A lower bound from overlapping impurity models for a C₁₂H₁₀ cation with one square and one pentagon in the Hubbard model

The neutral parent is C₁₂H₁₀, with the SMILES [CH2]C([CH2])=C1C=C2C=C(C=C)C=C21. Its 12 carbons, numbered in that order, have one π orbital each, and the 13 bonds are 1–2–3, 4–5–…–10, 11–12, 2–4, 4–12, 6–12 and 8–11. The Hamiltonian is H = −t Σ hᵢⱼ + U Σ nᵢ↑nᵢ↓, where hᵢⱼ = Σσ (c†ᵢσ cⱼσ + h.c.) hops along a bond. Here t = 1 and U = 2, so energies are in units of t.

We bound E₀, the lowest energy of this finite lattice model with 11 π electrons, by writing H as small impurity models plus free electrons.

Bounds are rounded outwards (lower ones down, upper ones up). Gaps and their percentages come from the printed numbers.

The Hückel levels are −2.505, −1.854, −1.419, −0.806, −0.740, 0 (twice), 0.488, 0.931, 1.555, 1.961 and 2.390, so 11 free electrons leave an open shell, with one in the two orbitals at 0. The best determinant found gives −9.923 and a Lanczos vector of spin 1/2 over 731,808 determinants gives E₀ ≤ −10.661. The difference, 0.738, serves as the correlation energy.

Let P be the spin-summed density matrix of free electrons at a temperature τ. For τ = 0.3, the best of seven tried for single atoms, the chemical potential is −0.21 and the occupations, each rounded from its full value, are over 1.99, 1.99, 1.97, 1.76, 1.71, 0.67 (×2), 0.18, 0.04, 0.01 and under 0.01 (×2). In P, atom i is tied to just one other orbital, its bath fᵢ ∝ Σ Pᵢⱼcⱼ over j ≠ i. Since 2n↑n↓ = (n − 1)² + (n − 1), we take from H, for each atom, the two-orbital piece (nᵢ − 1)² − vΣσ(c†ᵢσfᵢσ + h.c.) + a(nᵢ − 1) + b(Σσ f†ᵢσfᵢσ − 1), with fᵢ normalized. What remains has no interaction, and the lowest energies of all the parts add up to a lower bound, although the fᵢ overlap. A piece's lowest energy is taken over all electron numbers. Below, fᵢ is row i of 100P, rounded and without its smallest entries, for the first of the equivalent atoms; v, a and b are tuned; and the slack is the piece's mean in the symmetry-averaged trial state less its bound.

atoms | fᵢ ∝ | v | a | b | energy ≥ | slack
1, 3 | 62c₂ + 13c₃ − 11c₅ − 8c₁₂ + 7c₇ + 6c₄ − 4c₆ + 4c₈ − 3c₁₁ | 0.18 | 0.51 | −0.06 | −0.1496 | 0.112
2 | 62c₁ + 62c₃ + 43c₄ − 12c₆ − 4c₁₁ + 3c₈ | 0.84 | 0.9 | 0.52 | −1.2758 | 0.071
4 | 53c₅ + 43c₂ + 43c₁₂ − 23c₇ − 10c₈ + 8c₆ + 8c₁₁ + 6c₁ + 6c₃ + 6c₁₀ + 4c₉ | 0.38 | 0.25 | −0.09 | −0.4286 | 0.101
5 | 53c₄ + 50c₆ − 26c₁₁ − 13c₈ − 11c₁ − 11c₃ + 10c₇ + 10c₁₂ + 7c₁₀ + 4c₉ | 0.29 | 0.33 | −0.08 | −0.2901 | 0.092
6 | 60c₇ + 50c₅ + 34c₁₂ − 12c₂ − 11c₁₁ − 10c₉ + 8c₄ − 4c₁ − 4c₃ | 0.46 | 0.36 | 0.19 | −0.5520 | 0.077
7 | 60c₆ + 53c₈ − 23c₄ − 15c₁₀ − 12c₁₂ + 10c₅ + 7c₁ + 7c₃ + 4c₉ − 4c₁₁ | 0.39 | 0.43 | 0.24 | −0.4324 | 0.061
8 | 53c₇ + 52c₁₁ + 48c₉ − 13c₅ − 10c₄ + 5c₁₀ + 4c₁ + 4c₃ + 3c₂ | 0.47 | 0.41 | 0.26 | −0.5686 | 0.076
9 | 78c₁₀ + 48c₈ − 11c₁₂ − 10c₆ + 4c₄ + 4c₅ + 4c₇ + 3c₁₁ | 0.53 | 0.41 | 0.31 | −0.6738 | 0.039
10 | 78c₉ − 15c₇ − 15c₁₁ + 7c₅ + 6c₄ + 5c₈ | 0.32 | 0.4 | 0.2 | −0.3181 | 0.040
11 | 63c₁₂ + 52c₈ − 26c₅ − 15c₁₀ − 11c₆ + 8c₄ − 4c₂ − 4c₇ − 3c₁ − 3c₃ + 3c₉ | 0.45 | 0.42 | 0.25 | −0.5345 | 0.047
12 | 63c₁₁ + 43c₄ + 34c₆ − 12c₇ − 11c₉ + 10c₅ − 8c₁ − 8c₃ | 0.42 | 0.33 | 0.21 | −0.4800 | 0.080

The 12 pieces add up to at least −5.8531. H's one-body matrix less theirs has eigenvalues e = −2.061, −1.481, −1.086, −0.584, −0.579 (twice), −0.578, −0.574, −0.570, −0.396, 0.305 and 1.032, and the remainder is Σ e(n − 1) over those orbitals, plus (U/2)(11 − 12) = −1. With 11 electrons Σ e(n − 1) is at least −5.011, so E₀ ≥ −1 − 5.011 − 5.8531 = −11.8641. The 12 pieces' slacks add up to 0.908, which is 75% of the 1.2031 between this and the upper bound.

With P unrounded, τ sets how far the baths reach. A piece can also be a bond with its baths (orthogonalized to it and each other), any one-body terms and tuned shares of U. Each bound is found and verified in about 0.2 s for atoms and 1.1 s for bonds, and gaps are shares of the correlation energy.

τ | neighbours' share of Σ Pᵢⱼ², i ≠ j | E₀ ≥ from 12 atoms | gap | E₀ ≥ from 13 bonds | gap
0.1 | 86% | −11.893 | 167% | −11.255 | 80%
0.2 | 88% | −11.852 | 161% | −11.232 | 77%
0.3 | 91% | −11.829 | 158% | −11.186 | 71%
0.5 | 96% | −11.894 | 167% | −11.129 | 63%
0.7 | 98% | −12.007 | 182% | −11.134 | 64%
1 | 99% | −12.150 | 202% | −11.172 | 69%
2 | 99.9% | −12.321 | 225% | −11.251 | 80%

Without baths, the bounds and gaps are −14.646 (540%) for atoms, −13.356 (365%) for bonds, −12.337 (227%) for triples and −11.520 (116%) for connected sets of four. At best, −11.129 ≤ E₀ ≤ −10.661. At other U, the best of those temperatures give:

U | best determinant | E₀ ≤ | τ | E₀ ≥ from atoms | gap | τ | E₀ ≥ from bonds | gap
0.5 | −13.442 | −13.492 | 0.1 | −13.736 | 488% | 0.2 | −13.561 | 138%
1 | −12.249 | −12.446 | 0.1 | −12.960 | 261% | 0.3 | −12.637 | 97%
4 | −6.645 | −8.154 | 0.7 | −10.305 | 143% | 1 | −9.047 | 59%
8 | −4.251 | −5.707 | 2 | −8.714 | 207% | 1 | −7.153 | 99%